Pairing of 5 active electrons in shells of a spherical metal cluster: quasi-spin bounds

Above eleven frozen levels, the model keeps four levels (1i, 3p, 1j, 2g) at ε = 0, 0.8, 2.5, 2.6 (in model units), with room for 13, 3, 15, 9 time-reversed pairs. Of the 5 electrons, one in 2g stays unpaired (seniority 1), and its fixed energy 2.6 is left out. With p_j pairs in level j, and S₊ = Σ S_j₊ creating a pair in any state,
H = 1.6 p₂ + 5 p₃ + 5.2 p₄ − G S₊S₋, G = 0.2.
Bound the lowest energy E in this sector.

Bounds are rounded outwards (lower ones down, upper ones up), and the terms that go into them to the safe side. Gaps come from the printed numbers, unless stated otherwise.

Blocking leaves Ω = 13, 3, 15, 8 places for 2 pairs. The levels are quasi-spins 13/2, 3/2, 15/2, 4, with S_j₊S_j₋ = p_j(Ω_j − p_j + 1). The Fermi sea p = (2, 0, 0, 0) gives E ≤ 0 − 0.2·(2·12) = −4.8. The total quasi-spin is ≤ 39/2, so its Casimir gives S₊S₋ ≤ 2·38 = 76 and E ≥ 0 − 0.2·76 = −15.2. The state φ that attains 76 fills each level to 2/39, and has energy (2/39)·121.4 − 15.2 ≤ −8.97.

Schur complement. The state φ draws 2 of 39 places without replacement, so its energy variance is (2·37/38)·[599/39 − (121.4/39)²] ≤ 11.041. Orthogonal to φ the quasi-spin is ≤ 37/2, so S₊S₋ ≤ 1·37 and H ≥ 0 − 0.2·37 = −7.4. With φ's energy rounded down, the lower root of (−8.975 − E)(−7.4 − E) = 11.041 gives E ≥ −11.61.

Cooper pairs as bosons. Since p_j ≥ S_j₊S_j₋/Ω_j, Cauchy–Schwarz shows that each pair has at least the energy z, for any z < 0 with G Σ Ω_j/(2ε_j − z) ≤ 1. At z = −5.447 that sum is 0.2·(13/5.447 + 3/7.047 + 15/10.447 + 8/10.647) < 1, so E ≥ 2·(−5.447) ≥ −10.894.

Two-level pieces. Write H as a sum of three pieces, each with one step of the spectrum and a share of G, so that E is at least the sum of their minima. With q pairs above level k, a piece is tridiagonal in q, for two quasi-spins that Perron–Frobenius makes maximal.
k | piece | quasi-spins | q | lowest ≥
1 | 1.6 q − 0.066 S₊S₋ | 13/2, 13 | 0 to 2 | −3.367
2 | 3.4 q − 0.132 S₊S₋ | 8, 23/2 | 0 to 2 | −7.097
3 | 0.2 q − 0.002 S₊S₋ | 31/2, 4 | 0 to 2 | −0.128
Piece 1 has diagonal (−1.584, −0.974, −0.1) and off-diagonal −0.066·(√624, √650). Shifted by 3.367, its pivots are 1.78, 0.869, 0.0070 > 0.
Piece 2 has diagonal (−3.96, −1.748, 0.992) and off-diagonal −0.132·(√690, √704). Shifted by 7.097, its pivots are 3.14, 1.52, 0.00030 > 0.
Piece 3 has diagonal (−0.12, 0.122, 0.372) and off-diagonal −0.002·(√480, √434). Shifted by 0.128, its pivots are 0.00800, 0.0100, 0.33 > 0.
Summing all three, E ≥ −10.592.

Barta. No off-diagonal element of H is positive, so E is at least the least local energy Hψ/ψ of any ψ > 0. With the amplitude Π x_j^p_j on each placement of the 2 pairs, Hψ/ψ = Σ 2ε_j p_j − G[2 + (Σ p_j/x_j)(Σ (Ω_j − p_j) x_j)]. For x = 1, 0.7729, 0.5214, 0.5116, the five lowest of the 10 fillings p and the highest are
(0, 2, 0, 0): 3.2 − 0.2·(2 + 2.58766·25.6867) ≥ −10.4937
(2, 0, 0, 0): 0 − 0.2·(2 + 2·25.2325) ≥ −10.4930
(0, 0, 0, 2): 10.4 − 0.2·(2 + 3.90931·26.2093) ≥ −10.4921
(0, 0, 1, 1): 10.2 − 0.2·(2 + 3.87257·26.1995) ≥ −10.4919
(0, 0, 2, 0): 10 − 0.2·(2 + 3.83583·26.1897) ≥ −10.4919
(1, 0, 0, 1): 5.2 − 0.2·(2 + 2.954653·25.7209) ≥ −10.3993
So E ≥ −10.4937.

The projected BCS state (S₁₊ + 0.77 S₂₊ + 0.52 S₃₊ + 0.51 S₄₊)²|blocked⟩/2! has a squared norm of about 211, the t² coefficient of (1 + t)¹³ (1 + 0.5929 t)³ (1 + 0.2704 t)¹⁵ (1 + 0.2601 t)⁸. It has ⟨p⟩ ≈ 1.23, 0.171, 0.397, 0.204 and, from unrounded values, Σ 2ε_j⟨p_j⟩ ≤ 3.31945 and ⟨S₊S₋⟩ ≥ 68.87531, so E ≤ 3.31945 − 0.2·68.87531 ≤ −10.4556. Barta's least and greatest local energies Hψ/ψ for a converged ψ > 0 (10 components, 10 ms) give −10.4558 ≤ E ≤ −10.4557, with ⟨p⟩ ≈ 1.23, 0.173, 0.396, 0.203. That upper bound is a gain of 5.6557 on the sea, of which this projected state misses 0.0018%.

The column G = 0.2 gives the gap from each lower bound above to −10.4557, as a share of that gain. The other two use their own gains, and retuned, unrounded bounds.
method | G = 0.05 | G = 0.2 | G = 0.8 | time
Casimir | 515% | 84% | 16% | <1 ms
Schur | 482% | 20% | 0.20% | <1 ms
bosons | 28% | 7.7% | 4.5% | 60 ms
two-level pieces | 31% | 2.4% | 0.11% | 30 ms
Barta | 4.8% | 0.67% | 0.029% | 20 ms